A particle in a polyomino of 18 squares

· · · · A ·
· · · · B C
D E F G H I
J K L M · ·
N O P · · ·
Q R · · · ·

A to R are unit squares. Bound the lowest eigenvalue λ of the continuum −∇² in the lettered region, with ψ = 0 on its walls. Where is the coarse lower bound's slack?

Bounds are rounded outwards (lower ones down, upper ones up). Gaps come from the printed bounds.

Enlarging the region lowers λ, so the enclosing 6×6 box gives λ ≥ π²(1/36 + 1/36) ≥ 0.5483. Rounding it into a disc of the same area 18 also lowers it (Faber–Krahn), so λ ≥ 2.4048²π/18 ≥ 1.009. Along a wall-to-wall chord of length ℓ, the kinetic energy is at least π²/ℓ² per unit probability. Summed over the axis-parallel chords through a point, 1/ℓ² is 1/36 + 1/16 = 13/144 in D and E; 1/16 + 1/16 = 1/8 in J and K; 1/36 + 1/9 = 5/36 in F and H; 1/16 + 1/9 = 25/144 in L, N and O; 1/9 + 1/9 = 2/9 in P; 1/36 + 1/4 = 5/18 in G and I; and no less in A, B, C, M, Q and R. So λ ≥ 13π²/144 ≥ 0.8910.

The inscribed 3×3 rectangle DEFJKLNOP gives λ ≤ 2π²/9 ≤ 2.194. A better trial state mixes the normalized ground states of three rectangles, each extended by zero: u₁ on DEFJKLNOP (3×3, level 2.194), u₂ on DEFGJKLM (4×2, level 3.085) and u₃ on DEJKNOQR (2×4, level 3.085). Where they overlap, (∫uᵢuⱼ, ∫∇uᵢ·∇uⱼ) is (0.722, 1.24) for u₁u₂ and u₁u₃; (0.360, 0.445) for u₂u₃. These are rounded to the safe side, and ψ = 10u₁ + 3u₂ + 3u₃ has ∫ψ² ≥ 211.12 and ∫|∇ψ|² ≤ 431.74, so λ ≤ 2.045.

Hersch's method gives each shared edge its own number p, and adds p∫ψ² over that edge to the energy on one side and −p∫ψ² on the other, which changes nothing in total. Each square then separates into intervals with these Robin coefficients at their ends (∞ at walls), and λ is at least the lowest square's level. The table gives each interval's two coefficients and its ground state, with rounded constants and coordinates measured within the square, and adds up the exact levels, each rounded down.

square | x ends: ground state | y ends: ground state | level ≥
A | (∞, ∞): sin(πx) | (−2.88, ∞): sinh(2.86(1−y)) | 9.869 − 8.187 = 1.682
B | (∞, 1.5): sin(2.17x) | (−1.77, 2.88): sinh(1.74(1−y) + 0.70) | 4.728 − 3.041 = 1.687
C | (−1.5, ∞): sinh(1.29(1−x)) | (0.48, ∞): sin(1.83(1−y)) | −1.659 + 3.340 = 1.681
D | (∞, −0.7): sin(0.921x) | (−0.7, ∞): sin(0.921(1−y)) | 0.847 + 0.847 = 1.694
E | (0.7, 0.15): cos(0.858x − 0.68) | (−0.66, ∞): sin(0.976(1−y)) | 0.735 + 0.953 = 1.688
F | (−0.15, 0.78): cos(0.649x + 0.23) | (−0.54, ∞): sin(1.12(1−y)) | 0.421 + 1.259 = 1.680
G | (−0.78, 1.79): sinh(0.539(1−x) + 0.31) | (−0.23, ∞): sin(1.41(1−y)) | −0.291 + 1.985 = 1.694
H | (−1.79, 0.9): cosh(1.82(1−x) + 0.54) | (∞, 1.77): sin(2.24y) | −3.320 + 5.015 = 1.695
I | (−0.9, ∞): sin(0.542(1−x)) | (∞, −0.48): sin(1.19y) | 0.294 + 1.407 = 1.701
J | (∞, −0.67): sin(0.963x) | (0.17, 0.7): cos(0.870y − 0.19) | 0.927 + 0.757 = 1.684
K | (0.67, 0.26): cos(0.912x − 0.63) | (0.28, 0.66): cos(0.919y − 0.30) | 0.831 + 0.844 = 1.675
L | (−0.26, 1.38): sin(0.741(1−x) + 0.49) | (0.72, 0.54): cos(1.06y − 0.59) | 0.548 + 1.132 = 1.680
M | (−1.38, ∞): sinh(1.11(1−x)) | (∞, 0.23): sin(1.70y) | −1.231 + 2.906 = 1.675
N | (∞, −0.55): sin(1.11x) | (0.88, −0.17): cos(0.671y − 0.92) | 1.234 + 0.450 = 1.684
O | (0.55, 0.68): cos(1.05x − 0.48) | (1.51, −0.28): sin(0.752y + 0.46) | 1.110 + 0.565 = 1.675
P | (−0.68, ∞): sin(0.949(1−x)) | (∞, −0.72): sin(0.891y) | 0.900 + 0.794 = 1.694
Q | (∞, −0.51): sin(1.15x) | (∞, −0.88): sin(0.593y) | 1.333 + 0.351 = 1.684
R | (0.51, ∞): sin(1.84(1−x)) | (∞, −1.51): sinh(1.30y) | 3.389 − 1.696 = 1.693

Hence λ ≥ 1.675, set by K, M and O. Subdividing tightens this. Each row below uses the optimal p on its grid for the lower bound, and Rayleigh–Ritz with piecewise biquadratic functions for the upper one. Graded parts grow as 1:3:5:… from both ends.

parts per side | numbers p | functions | lower | upper | gap/upper | time
1 | 24 | 49 | 1.681 | 1.786 | 5.9% | 9 ms
2 equal | 120 | 241 | 1.726 | 1.775 | 2.8% | 30 ms
4 equal | 528 | 1057 | 1.749 | 1.772 | 1.3% | 50 ms
8 equal | 2208 | 4417 | 1.7603 | 1.7699 | 0.54% | 0.3 s
8 graded | 2208 | 4417 | 1.7638 | 1.7691 | 0.30% | 0.2 s
16 graded | 9024 | 18049 | 1.7674 | 1.7690 | 0.090% | 1.0 s

The certificate's 1.675 closes 88% of the gap between Faber–Krahn's 1.009 and the upper bound 1.7690.

With undivided squares, the best p makes all 18 levels equal, and their Lagrange multipliers act as probabilities. On the best trial state the 18 inequalities have a total slack of 1.7690 − 1.681 ≈ 0.088. The shares, uncertified, are:

square | multiplier | trial probability | slack
K | 26.5% | 28.7% | 2.9%
L | 17.3% | 15.9% | 35.6%
O | 16.6% | 15.6% | 33.2%
E | 7.4% | 8.4% | 0.3%
J | 7.3% | 8.3% | 0.2%
F | 6.1% | 6.0% | 1.4%
N | 5.7% | 5.8% | 1.0%
P | 4.9% | 4.4% | 10.1%
D | 1.9% | 2.2% | <0.1%
M | 1.9% | 1.4% | 5.3%
R | 1.6% | 1.3% | 4.4%
G | 1.6% | 1.1% | 4.3%
Q | 1.1% | 0.9% | 0.4%
H | 0.1% | <0.1% | 0.9%
the other four together | <0.1% | <0.1% | <0.1%